The mixture A₂₀B in a three-dimensional trap, with Gaussian forces

20 bosons A of mass 1 and one particle B of mass 2 move in ℝ³, each with p²/2m + ½mx² (ħ = ω = 1). A pair at distance r has V = 0 for AA and V = 0.8 exp(−r²/4) for AB. E is the ground-state energy.

Bounds, including those on the pairs' levels, are rounded outwards (lower ones down, upper ones up). The gap and percentages come from the printed numbers.

The total mass is 20 + 2 = 22. Post's identity makes H − 3/2 a sum of pair terms ½wp² + ½kr² + V, with k = mm′/22 and w = (m + m′)²/(22mm′). Bazley's projection certifies their levels.
pair | number | k | w | √(wk) | first order | level ≥
AA | 190 | 1/22 | 2/11 | 0.09091 | 0.1364 + 0 | 0.1363
AB | 20 | 1/11 | 9/44 | 0.13636 | 0.2045 + 0.4962 | 0.5627
So E ≥ 1.5 + 190 × 0.1363 + 20 × 0.5627 = 38.6510.

The internal kinetic energy of A₂₀ can be reshared, since any normalized mix of pᵢ − P/N, pⱼ − P′/N′ and two species' relative momentum is conjugate to r, with P and P′ their total momenta. A share s from N bosons of total mass M gives like pairs w = 4s/M, and n unlike pairs √w = Σ√(s(N − 1)²/Mn) + √((M + M′)²/22MM′n). A gives 0.973 (was 10/11) to AA and 0.027 (was 1/11) to AB (0.22 s to optimize).
pair | w, rounded down | √(wk) | first order | level ≥
AA | 0.973 × 1/5 ≥ 0.19460 | 0.09405 | 0.1411 + 0 | 0.1410
AB | [√(0.027 × 361/400) + √(11/400)]² ≥ 0.10364 | 0.09707 | 0.1456 + 0.5610 | 0.5313
Now E ≥ 1.5 + 190 × 0.1410 + 20 × 0.5313 = 38.9160.

From above take exp(−½Σar²), with a = 0.047 for AA and 0.021 for AB. A pair has ⟨r²⟩ = (3/2)R and ⟨exp(−r²/4)⟩ = (1 + R/4)^(−3/2), where R is its resistance in a network of conductances a. Modes within A have stiffness 20 × 0.047 + 1 × 0.021 = 0.961. Energies are rounded up.
pair | R | (3/4)a(1/m + 1/m′) | (3/4)kR | ⟨V⟩ | all such pairs
AA | 2/0.961 ≈ 2.081 | 0.07050 | 0.07095 | 0 | 26.87550
AB | (19/20)/0.961 + 1/0.4200 ≈ 3.3695 | 0.02363 | 0.22974 | 0.31991 | 11.46560
With the centre of mass, E ≤ 39.8411.

So 38.9160 ≤ E ≤ 39.8411. The gap 0.9251 is 14% of the trial state's Σ|⟨V⟩| = 6.40, and resharing closed 22% of Post's. Gaussians of the unrounded widths overshoot the reshared levels by totals of 0.0150 for AA and 0.8284 for AB, leaving 0.0817 for the trial state's extra kinetic energy and rounding.

Changing only AB gives:
V for AB | A's share to AB | Post | reshared | upper
−0.8 exp(−r²/4) | 0.25 | 20.133 | 20.968 | 21.007
0.4 exp(−r²/4) | 0.026 | 35.807 | 36.041 | 36.158
1.6 exp(−r²/4) | 0.042 | 41.693 | 41.833 | 45.008